The best shape of cluster for the ionic Hubbard model on the square bilayer at n = 1

Spin-½ electrons move on an infinite two-dimensional lattice with sites A, B, C and D in each cell. Each cell's bonds, with the far end's cell offset in brackets, are of two types:
  α: A–C, B–D, C–A(1,0), D–B(1,0), C–A(0,1), D–B(0,1), C–A(1,1), D–B(1,1)
  β (between the layers): A–B, C–D
Each site has five bonds.

  H = −Σ_bonds t T_ij + Σ_sites [(U/2) q_i² + ε q_i],

with T_ij = Σ_σ (c†_iσ c_jσ + h.c.) and q_i = n_i − 1. Here t = 1 and U = 4; ε = −1 on A and D; ε = 1 on B and C. There is n = 1 electron per site, and e is the ground-state energy per site.

Which of these clusters of four sites gives the highest lower bound on e? Sites are named by position, so B10 is site B of cell (1,0).
  (a) A00 B00 D00 B01
  (b) A00 B00 C00 A01
  (c) A00 C00 D00 B01
  (d) A00 C00 D00 A01
  (e) B00 C00 D00 B01
  (f) A00 B00 C00 D00

Bounds are rounded outwards (lower ones down, upper ones up). Gaps come from the printed numbers.

Averaging a ground state over the lattice's symmetries keeps its energy and gives equivalent terms equal means. The equivalent sites are A ~ D and B ~ C. So if a cluster operator h has the same total coefficient, for each type of term, as one cell of H − μ Σ q_i, then 4e = ⟨h⟩, which is at least the lowest level λ of h over all sectors of particle number and Sᶻ. Each bound has its own best μ, and a cluster's means refer to a mixture of the lowest states of h with the right density. A cell has eight α bonds and two β bonds, so with the sites numbered as listed, equal weights are:
cluster | bonds | shape | weight of a bond (α, β) | of a site (A, B)
(a) | α 23 34, β 12 | path | 4, 2 | 1, 1
(b) | α 13 34, β 12 | path | 4, 2 | 1, 1
(c) | α 12 34, β 23 | path | 4, 2 | 1, 1
(d) | α 12 24, β 23 | star | 4, 2 | 2/3, 2
(e) | α 13 34, β 23 | star | 4, 2 | 2, 2/3
(f) | α 13 24, β 12 34 | 4-ring | 4, 1 | 1, 1

Upper bounds come from trial states. Uncorrelated sites, filled at random so as to minimize just the on-site terms, have energy 0. A Hartree–Fock state (local spins up to 0.26, hardly any net spin) gives e ≤ −1.0364. Separate strips holding 4/5 of the bonds, in matrix-product states of bond dimension 50, give e ≤ −0.9094. A gap is the distance from a lower bound to −1.0364, relative to the energy 1.0364 gained over the uncorrelated sites.

Each bound is at its best μ. N lists the particle numbers in one optimal mixture, with uncertified probabilities.
cluster | equal weights | optimized weights | gap | N | seconds
(a) | −2.8358 | −2.7229 | 163% | 4 | <0.1
(b) | −2.8358 | −2.7229 | 163% | 4 | <0.1
(c) | −3.3139 | −3.3099 | 219% | 4 | <0.1
(d) | −2.3455 | −2.2975 | 122% | 4 (0.75), 5 (0.25) | 0.1
(e) | −2.3455 | −2.2975 | 122% | 3 (0.25), 4 (0.75) | 0.1
(f) | −3.2013 | −3.2013 | 209% | 4 | <0.1

Clusters (d) and (e) tie for best either way. More bonds do not settle it: (f) has 4, against 3 in (d).

The weights of (c), at μ = 0, round to
  h = −4 T_12 − 4 T_34 − 2 T_23 + 0.91 q_1² + 3.09 q_3² + 3.09 q_2² + 0.91 q_4² − 0.16 q_1 − 1.84 q_3 + 1.84 q_2 + 0.16 q_4.
With 0, 1, 2, … electrons the lowest levels are about 8.00, −0.02, −6.30, −10.12, −13.239, −10.12, −6.30, −0.02, 8.00. The proved minimum gives e ≥ −13.2394/4 ≥ −3.3099.

For (d), at μ = 0.3, h is the sum over rows of the coefficient times the average of the operators.
operators | equal share | mean at equal shares (uncertified) | optimized coefficient, rounded
q_i² on A and D, total 4:
  q_1², q_4² | 2/3 | 0.36 | 3.98
  q_3² | 1/3 | 0.08 | 0.02
q_i on A and D, total −2.6:
  q_1, q_4 | 2/3 | 0.17 | −2.6
  q_3 | 1/3 | 0.01 | 0
The terms that leave no choice add −8(T_12 + T_24)/2 − 2 T_23 + 4 q_2² + 1.4 q_2.
The levels are about 9.20, 0.37, −6.71, −8.97, −9.191, −9.188, −9.160, −2.67, 6.80. The proved minimum gives e ≥ −9.1909/4 ≥ −2.2978. A separate certificate, not shown, has less rounded coefficients, and its own minimum over all particle numbers gives −2.2975. Equal weights let ⟨q_1²⟩ exceed ⟨q_3²⟩ by 0.28, and the optimum brings both to about 0.30.

The gap 1.2611 of (d) splits among the terms of H by the difference of their uncertified means:
term | coefficient per site | mean in the bound | in the best trial state | part of the gap
T_ij on α bonds | −2 | 1.2626 | 0.6412 | 1.243
T_ij on β bonds | −0.5 | 0.7174 | 0.6492 | 0.034
q_i² on A and D | 1 | 0.3016 | 0.3766 | 0.075
q_i² on B and C | 1 | 0.4097 | 0.3766 | −0.033
q_i on A and D | −0.5 | 0.1248 | 0.1825 | −0.029
q_i on B and C | 0.5 | −0.1248 | −0.1825 | −0.029

Two shapes can share H, each adding its own λ. Pairing (d) with (e) gives −2.2447 and with (f) −2.2950, and pairing it with (a), (b) or (c) gains nothing at this precision.

Result: −2.2447 ≤ e ≤ −1.0364, a gap of 117%. The lower bound comes from pairing (d) with (e), by a separate certificate that is not shown.

With U set to zero, the optimized bounds become (a) −3.6743, (b) −3.6743, (c) −4.2427, (d) −3.1623, (e) −3.1623 and (f) −4.1307, so the lead is unchanged.